A ground-state bootstrap for the XZ chain with second-neighbour bonds

Each site n ∈ ℤ has a spin ½, with Pauli matrices Xₙ, Yₙ, Zₙ, and

H = Σₙ [−XₙXₙ₊₁ − ZₙZₙ₊₁ + 2 (XₙXₙ₊₂ + ZₙZₙ₊₂)].

Without a trial state, bound ⟨XₙXₙ₊₂⟩ and the energy per site, e, in every translation-invariant ground state.

Bounds are rounded outwards (lower ones down, upper ones up). Widths and percentages come from the printed bounds.

A ground state is stationary and no local operator A can lower its energy, so ⟨[H, A]⟩ = 0 and ⟨A†[H, A]⟩ ≥ 0. Here

[H, Xₙ] = 2i(−Zₙ₋₁Yₙ − YₙZₙ₊₁ + 2Zₙ₋₂Yₙ + 2YₙZₙ₊₂),
[H, Yₙ] = 2i(−Xₙ₋₁Zₙ + Zₙ₋₁Xₙ + XₙZₙ₊₁ − ZₙXₙ₊₁ + 2Xₙ₋₂Zₙ − 2Zₙ₋₂Xₙ − 2XₙZₙ₊₂ + 2ZₙXₙ₊₂),
[H, Zₙ] = 2i(Xₙ₋₁Yₙ + YₙXₙ₊₁ − 2Xₙ₋₂Yₙ − 2YₙXₙ₊₂).

A semidefinite program over locally translation-invariant density matrices on four spins gives only ⟨XₙXₙ₊₂⟩ ≤ 1. Each line adds one equation, or the real part of one inequality, rescaled and with its strings translated to the origin. It was picked for its gain and brevity, from up to 12 violated ones tried at that step. Its value at the previous optimum and the program's new bound follow.
- A = Z₁Z₂: ⟨X₁X₂ − 4X₁X₃⟩ ≥ 0 (was −4.00), and now ⟨XₙXₙ₊₂⟩ ≤ 0.143.
- A = Y₁Y₂ − Z₁Z₂: ⟨2X₁X₂ − Z₁Z₂ + 6X₁X₃ + 4Z₁Z₃ + 4X₁X₄⟩ ≤ 0 (was 2.31), and still ⟨XₙXₙ₊₂⟩ ≤ 0.143.
- A = X₁X₂ − Y₁Y₂ + 2Z₁Z₂: ⟨3X₁X₂ + 2Z₁Z₂ + 16X₁X₃ + 6Z₁Z₃ + 8X₁X₄ + 4Z₁Z₄⟩ ≤ 0 (was 3.04), and now ⟨XₙXₙ₊₂⟩ ≤ 0.142.
- A = Y₁Y₂ − 3Z₁Z₂: ⟨2X₁X₂ − Z₁Z₂ + 34X₁X₃ + 4Z₁Z₃ + 12X₁X₄⟩ ≤ 0 (was 1.94), and now ⟨XₙXₙ₊₂⟩ ≤ 0.130.

Starting afresh from e ≤ 4.450:
- A = Z₁ − 2iY₁X₂: ⟨9X₁X₂ + 4Z₁Z₂ − 12X₁X₃ − 16Z₁Z₃ + 4X₁X₄⟩ ≥ 2 (was −32.37), and now e ≤ 0.933.
- A = Y₁Y₂ − Z₁Z₂: ⟨2X₁X₂ − Z₁Z₂ + 6X₁X₃ + 4Z₁Z₃ + 4X₁X₄⟩ ≤ 0 (was 11.22), and now e ≤ 0.103.
- A = Y₁ − 2Y₂ − iX₁Z₂: ⟨12X₁X₂ + 3Y₁Y₂ + 10Z₁Z₂ − 14X₁X₃ − 13Z₁Z₃ + 4X₁X₄ + 2Z₁Z₄⟩ ≥ 3 (was −4.38), and now e ≤ −0.080.
No short condition was found that clearly improves ⟨XₙXₙ₊₂⟩ ≥ −1.

The state may be averaged over complex conjugation and over the Pauli strings that commute with H, which settles many equations. With the remaining ones that fit the window (for single strings A within it), and the inequalities of all A on k adjacent spins, the bounds are as follows. Widths are those of e, relative to the estimate |e| ≈ 2.57607 from the trial state below.

spins | k | equations | ⟨XₙXₙ₊₂⟩ | e | width / |e| | time
3 | 1 | 0 | −1 to 0.334 | −4.001 to 0.001 | 155% | 0.03 s
4 | 2 | 0 | −1 to 0.122 | −4.001 to −0.395 | 140% | 0.06 s
5 | 3 | 6 | −0.955 to −0.014 | −2.864 to −1.062 | 70% | 0.2 s
6 | 4 | 18 | −0.935 to −0.166 | −2.8522 to −1.479 | 53% | 4 s

A matrix-product state of bond dimension 32 has ⟨XₙXₙ₊₂⟩ = −0.6342 and proves e ≤ −2.57607. On six spins:

conditions | ⟨XₙXₙ₊₂⟩
equations only | −0.970 to 0.967
equations, k = 1 | −0.970 to 0.325
equations, k = 2 | −0.970 to 0.115
equations, k = 3 | −0.939 to −0.024
equations, k = 4 | −0.935 to −0.166
e ≤ −2.57607 only | −0.940 to −0.319
equations, k = 4, e ≤ −2.57607 | −0.920 to −0.332

On six spins positivity alone gives e ≥ −2.8586, and commutators raise that to −2.8522, closing about 2% of its gap to −2.57607. Without a trial state, the best bounds are −0.935 ≤ ⟨XₙXₙ₊₂⟩ ≤ −0.166 and −2.8522 ≤ e ≤ −1.479. They come from the first table's row for six spins. The programs' certificates are not printed.